Thermal correlation of the spin-½ compass model on the square lattice with axial second neighbours at T = 8

The infinite square lattice with axial second neighbours has a site at each integer (x,y). Sites that differ by (1,0) share a bond of type 1, that differ by (0,1) share a bond of type 2, and those that differ by (2,0) share a bond of type 3. Each site has Pauli matrices X, Y, Z, and H is the sum of XᵢXⱼ over bonds of type 1, YᵢYⱼ over bonds of type 2 and ZᵢZⱼ over bonds of type 3. Bound ⟨X₁X₂⟩, where spin 1 is on the site at (0,0) and spin 2 is on the site at (1,0), in any equilibrium state at temperature T = 8 that has all of H's symmetries.

Bounds are rounded outwards (lower ones down, upper ones up), unless marked "about". Gaps come from the printed numbers.

In equilibrium no local operator a can lower the free energy, which gives the energy–entropy balance ⟨a†[H,a]⟩/T ≥ ⟨a†a⟩ ln(⟨a†a⟩/⟨aa†⟩). The right side is convex, and so at least its tangent (1 + t)⟨a†a⟩ − c⟨aa†⟩ whenever c ≥ eᵗ.

Number the nearby sites 3 = (−1,0), 4 = (0,1), 5 = (0,−1), 6 = (2,0), 7 = (−2,0), 8 = (1,1), 9 = (1,−1), 10 = (3,0). Then [H, X₁] = −2iZ₁Y₄ − 2iZ₁Y₅ + 2iY₁Z₆ + 2iY₁Z₇ and [H, Z₁] = −2iY₁X₂ − 2iY₁X₃ + 2iX₁Y₄ + 2iX₁Y₅, and so on. Symmetry, with complex conjugation, reduces the averages needed below to m₁ = ⟨X₁X₂⟩, m₂ = ⟨Y₁Y₂⟩, m₃ = ⟨Z₁Z₂⟩, m₄ = ⟨Y₁Y₄⟩, m₅ = ⟨Z₂Z₃⟩, m₆ = ⟨Y₂Y₄⟩, m₇ = ⟨Z₂Z₇⟩ and m₈ = ⟨X₂X₃⟩. Each inequality is scaled to whole numbers.

For a lower bound:
a = −iY₂ + X₁Z₂ − iY₁ + Z₁X₂ has ⟨a†a⟩ = 4 − 4m₁ + 4m₂ + 4m₃, ⟨aa†⟩ = 4 + 4m₁ + 4m₂ − 4m₃ and ⟨a†[H,a]⟩ = 8 − 16m₁ + 8m₂ − 16m₄ − 16m₅ − 16m₆ − 8m₇ + 8m₈, and with t = 1, c = 11/4 gives 4 + 17m₁ + 4m₂ − 19m₃ − 2m₄ − 2m₅ − 2m₆ − m₇ + m₈ ≥ 0.
a = −iY₂ + X₁Z₂ + iY₁ − Z₁X₂ has ⟨a†a⟩ = 4 − 4m₁ − 4m₂ − 4m₃, ⟨aa†⟩ = 4 + 4m₁ − 4m₂ + 4m₃ and ⟨a†[H,a]⟩ = 8 − 16m₁ − 8m₂ − 16m₄ − 16m₅ + 16m₆ + 8m₇ + 8m₈, and with t = 1, c = 11/4 gives 4 + 17m₁ − 4m₂ + 19m₃ − 2m₄ − 2m₅ + 2m₆ + m₇ + m₈ ≥ 0.
Added with weights 1, 1, these make 8 + 34m₁ − 4m₄ − 4m₅ + 2m₈ ≥ 0. As no m exceeds 1 in size, m₁ ≥ −9/17, about −0.529.

For an upper bound:
a = −iY₂ − X₁Z₂ − iY₁ − Z₁X₂ has ⟨a†a⟩ = 4 + 4m₁ + 4m₂ − 4m₃, ⟨aa†⟩ = 4 − 4m₁ + 4m₂ + 4m₃ and ⟨a†[H,a]⟩ = −8 − 16m₁ − 8m₂ + 16m₃ − 16m₄ − 16m₅ − 16m₆ + 8m₇ − 8m₈, and with t = 1/2, c = 5/3 gives −1 − 44m₁ − m₂ + 44m₃ − 6m₄ − 6m₅ − 6m₆ + 3m₇ − 3m₈ ≥ 0.
a = −iY₂ − X₁Z₂ + iY₁ + Z₁X₂ has ⟨a†a⟩ = 4 + 4m₁ − 4m₂ + 4m₃, ⟨aa†⟩ = 4 − 4m₁ − 4m₂ − 4m₃ and ⟨a†[H,a]⟩ = −8 − 16m₁ + 8m₂ − 16m₃ − 16m₄ − 16m₅ + 16m₆ − 8m₇ − 8m₈, and with t = 1/2, c = 5/3 gives −1 − 44m₁ + m₂ − 44m₃ − 6m₄ − 6m₅ + 6m₆ − 3m₇ − 3m₈ ≥ 0.
The positive operator (1 + X₂X₃)(1 − X₁X₃) gives 1 − 2m₁ + m₈ ≥ 0.
Added with weights 1, 1, 4, these make 2 − 96m₁ − 12m₄ − 12m₅ − 2m₈ ≥ 0. As no m exceeds 1 in size, m₁ ≤ 7/24, about 0.292.

Imposing this for every a on k connected sites, at 12 equally spaced t up to ±0.6875, with stationarity and positive density matrices on k + 1 sites, is a semidefinite program. Gaps are relative to the size of a 14-site cluster's uncertified −0.12.
k | shapes of k sites | unknown averages | m₁ ≥ | m₁ ≤ | gap | time
1 | 1 | 9 | −1.000 | 1.000 | 1667% | 0.3 s
2 | 3 | 24 | −0.282 | −0.014 | 223% | 0.4 s
3 | 6 | 495 | −0.200 | −0.055 | 121% | 9 s

At k = 3, the range is [−1.000, 1.000] without the balance inequalities, [−0.460, −0.035] with only the negative t, [−0.200, −0.052] with only the positive t, and [−0.203, −0.054] with four t up to ±0.5625. Leaving out stationarity changes neither end by as much as 0.001. At other temperatures, with the t spaced to suit, it is [−0.036, −0.027] at T = 32, [−0.080, −0.046] at T = 16, [−0.479, 0.011] at T = 4 and [−0.776, 0.143] at T = 2.